A donor at the centre of a square quantum well in a magnetic field

An electron between hard walls at z = 0 and 0.5 has H = ½(p + A)² − 1/r, with r measured from z = 0.25 on the axis, and A = 0.25(−y, x), in effective atomic units. In the continuum, enclose E, the lowest level with L_z = 0 that is even about the midplane, measured from 2π² + 0.25.

Bounds are rounded outwards (lower ones down, upper ones up), with the costs Δ rounded down, and θ and the lowest K up. Percentages come from the printed bounds, and the one after “at most” is rounded up.

With ρ the distance in the plane, 1/r ≤ 1/ρ, and dropping the diamagnetic term gives the two-dimensional level n = 1/2, E ≥ −2 − 0.25, the last term being B(L_z − 1)/2.

Subband n is sin(nπz/0.5). The next six subbands of even parity, 3, 5, 7, 9, 11 and 13, cost 8, 24, 48, 80, 120 and 168 times 2π² more than the lowest, or at least Δ = 157, 473, 947, 1579, 2368 and 3316. Hydrogen's ground state and the diamagnetic inequality give ⟨1/r⟩ ≤ √(2⟨K⟩) for the whole kinetic energy K. The ratio of that bound to K's excess over the threshold falls as K grows. So in the higher subbands it is greatest at their lowest K, about 178, where it's √356/157 ≤ θ = 0.13. So 0.87Δ is left after the attraction. Let V(ρ) be the elements of 1/r from the lowest subband, with V₁ the diagonal one. Keeping that subband alone, the planar well of depth V₁ bounds E from above. Completing a square with each higher subband's remaining cost gives the deeper well W = V₁ + ΣV²/(0.87Δ), which bounds it from below. The table shows three of the V. Its W sums five, unrounded, and charges the rest of the variance to the sixth Δ.
ρ | 1/ρ | V₁ | V to 3 | V to 5 | V to 7 | variance of 1/r | W | 0.88/ρ + 0.27 + 0.03125ρ²
0.02 | 50.0 | 19.3 | −10 | 6.1 | −4.1 | 170 | 20.2 | 44.3
0.03 | 33.3 | 16.2 | −7.3 | 3.8 | −2.3 | 76 | 16.7 | 29.6
0.05 | 20.0 | 12.5 | −4.3 | 1.7 | −0.79 | 22 | 12.6 | 17.9
0.09 | 11.1 | 8.65 | −1.9 | 0.38 | −0.13 | 3.8 | 8.67 | 10.0
0.1 | 10.0 | 8.02 | −1.6 | 0.26 | −0.087 | 2.7 | 8.04 | 9.07
0.2 | 5.00 | 4.61 | −0.39 | −0.011 | −0.010 | 0.15 | 4.61 | 4.67
0.4 | 2.50 | 2.44 | −0.065 | −0.0087 | −0.0030 | 0.0043 | 2.44 | 2.48
0.6 | 1.67 | 1.65 | −0.021 | −0.0033 | −0.0011 | 4.4e-4 | 1.65 | 1.75
1 | 1.00 | 0.996 | −0.0046 | −8.2e-4 | −2.8e-4 | 2.2e-5 | 0.996 | 1.18
2 | 0.500 | 0.499 | −5.9e-4 | −1.1e-4 | −3.8e-5 | 3.6e-7 | 0.499 | 0.835
The last column is proved to exceed W, so E ≥ −0.25 − 0.27 − 0.88²/(2·0.5²) ≥ −2.07. The mean squared separation along z is 0.25·(1/12 − 0.5/π²) ≈ 0.008168, so far out V₁ ≈ 1/ρ − 0.00408/ρ³.

Fine staircases put V₁'s level between −1.6614 and −1.6563, so E ≤ −1.6563. All the V² add up to the variance of 1/r in the lowest subband, so W's sum can stop after a few terms, with the remainder charged to the next Δ:
terms | next Δ | lower | gap/binding | seconds
0 | 157 | −1.6734 | 1.0% | 0.4
1 | 473 | −1.6696 | 0.80% | 0.4
2 | 947 | −1.6690 | 0.77% | 0.4
3 | 1579 | −1.6688 | 0.75% | 0.4
5 | 3316 | −1.6687 | 0.75% | 0.4
So one subband misses at most 0.75% of the binding energy, which is taken at the upper bound. The staircases' own error is 41% of the last gap.

The one-subband state has ⟨ρ⟩ ≈ 0.632 and ⟨V₁⟩ ≈ 2.55, and ⟨V²⟩/Δ is 0.85/157 ≈ 0.0054 for 3, 0.24/473 ≈ 5.1e-4 for 5, 0.12/947 ≈ 1.3e-4 for 7, 0.073/1579 ≈ 4.6e-5 for 9 and 0.049/2368 ≈ 2.1e-5 for 11 (uncertified).

Moving the donor (at the centre only odd n couple):
its z | θ | lower | upper | gap/binding
0.25 | 0.13 | −1.6687 | −1.6563 | 0.75%
0.1875 | 0.22 | −1.6123 | −1.5928 | 1.2%
0.125 | 0.22 | −1.4635 | −1.4435 | 1.4%
0.0625 | 0.22 | −1.2939 | −1.2834 | 0.82%
0 | 0.22 | −1.15846 | −1.15358 | 0.42%
−0.125 | 0.22 | −0.97853 | −0.97622 | 0.24%